Cutting a pentagonal antiprism into fragments: lower bounds in the attractive Hubbard model

The 10 sites have one orbital each, and the 20 bonds are 1–2–…–10, 1–3, 1–9, 1–10, 2–4, 2–10, 3–5, 4–6, 5–7, 6–8, 7–9 and 8–10. The Hamiltonian is H = −t Σ hᵢⱼ + U Σ nᵢ↑nᵢ↓, where hᵢⱼ = Σσ (c†ᵢσ cⱼσ + h.c.) hops along a bond. Here t = −1 and U = −2, so energies are in units of |t|.

We bound E₀, the lowest energy of this finite lattice model with five electrons, using interacting pieces of at most five sites.

Bounds are rounded outwards (lower ones down, upper ones up, after a tiny safety margin that can shift even round values). Gaps and percentages come from the printed numbers.

From above, the best determinant found gives −11.190 and a Lanczos vector of spin 1/2 over 5400 determinants gives E₀ ≤ −11.571, with a hopping energy of −9.50. For a lower bound, put xᵢ = nᵢ − 1 and qᵢ = xᵢ²/2. Since Σxᵢ = −5, the on-site terms equal −2Σqᵢ + 5, and any multiple μ(Σxᵢ + 5) can be subtracted. If H is cut into pieces, E₀ is at least the sum of their lowest eigenvalues, each taken over all electron numbers N and spins S (Anderson's bound).

Start with the connected triples. Each term is shared equally among those of the 40 pieces that contain it. Here μ = −3, which leaves a constant of 20. Like pieces share a row.

piece | how many | N, S | energy ≥
0.25(h₁₂ + h₂₃) + 0.2h₁₃ − (1/6)(q₁ + q₂ + q₃) + 0.25(x₁ + x₂ + x₃) | 10 | 0, 0 | −1.001
0.25h₁₂ + 0.2h₂₄ − (1/6)(q₁ + q₂ + q₄) + 0.25(x₁ + x₂ + x₄) | 20 | 2, 0 | −1.045
0.2(h₁₃ + h₃₅) − (1/6)(q₁ + q₃ + q₅) + 0.25(x₁ + x₃ + x₅) | 10 | 0, 0 | −1.001

So E₀ ≥ 20 − 10×1.001 − 20×1.045 − 10×1.001 = −20.920. The pieces' ground states disagree: ⟨h₁₂⟩ is −1.58 in {1, 2, 4} but 0.00 in {1, 2, 10} (the symmetry-averaged trial state has −0.39), and ⟨q₁⟩ is 0.278 in {1, 2, 9} but 0.500 in {1, 9, 10} (the trial state has 0.354). Moving a little of a term to the piece where it contributes the higher energy raises the sum.

The next table tunes the shares, then adds a free-electron piece that spans the whole graph (its minimum is −Σ|one-electron levels|), and then lets overlapping pieces trade terms Sᵢ·Sⱼ, xᵢxⱼ and longer hops that cancel in the sum. Each entry has its own tuned μ.

pieces | how many | sites in each | equal | tuned | free piece | trades | gap/hopping energy | seconds
bonds | 20 | 2 | −22.66 | −22.66 | −14.48 | −14.48 | 31% | 0.2
stars (a site and its neighbours) | 10 | 5 | −14.36 | −13.55 | −13.26 | −13.02 | 15% | 0.7
connected triples | 40 | 3 | −20.59 | −14.25 | −13.84 | −13.71 | 23% | 0.5
triangles | 10 | 3 | −17.73 | −14.25 | −13.84 | −13.84 | 24% | 0.1
connected sets of four | 80 | 4 | −19.56 | −13.88 | −13.60 | −13.32 | 18% | 2.1
fused triangles (joined in pairs where they share a bond) | 10 | 4 | −15.42 | −14.01 | −13.68 | −13.57 | 21% | 0.2

For the stars, the three steps remove 29%, 10% and 9% of the equal shares' gap.

Here is a whole certificate on the stars, with the shares from the column “trades” rounded. Here μ = −0.94, which leaves a constant of 9.7. Copies are images under the symmetries of H. A piece's slack is its mean in the symmetry-averaged trial state less its bound.

piece | copies | N, S | energy ≥ | slack
0.11(h₁₂ + h₁₄ + h₂₅ + h₄₅) + 0.32(h₁₃ + h₃₅) + 0.1h₁₅ + 0.34(h₂₃ + h₃₄) + 0.14h₂₄ − 0.04(q₂ + q₄) − 1.92q₃ + 0.1(x₁ + x₅) + 0.13(x₂ + x₄) + 0.48x₃ + 0.01(S₁·S₂ + S₄·S₅) − 0.01(S₂·S₃ + S₃·S₄) | 10 | 4, 0 | −1.945 | 0.129
0.1(h₁₂ + h₁,₁₀ + h₂₃ + h₃₄ + h₄₅ + h₅₆ + h₆₇ + h₇₈ + h₈₉ + h₉,₁₀) + 0.22(h₁₃ + h₁₉ + h₂₄ + h₂,₁₀ + h₃₅ + h₄₆ + h₅₇ + h₆₈ + h₇₉ + h₈,₁₀) − 0.22(h₁₄ + h₁₈ + h₂₅ + h₂₉ + h₃₆ + h₃,₁₀ + h₄₇ + h₅₈ + h₆₉ + h₇,₁₀) − 0.1(h₁₅ + h₁₇ + h₂₆ + h₂₈ + h₃₇ + h₃₉ + h₄₈ + h₄,₁₀ + h₅₉ + h₆,₁₀) | 1 | free | −3.343 | 0.232

So E₀ ≥ 9.7 − 10×1.945 − 3.343 = −13.093. The slacks of all copies add up to 1.522, which is this certificate's gap, and 85% of that lies in the piece on {1, 2, 3, 4, 5} and its images. The best entry in the table of all the cuts gives −13.02 ≤ E₀ ≤ −11.571.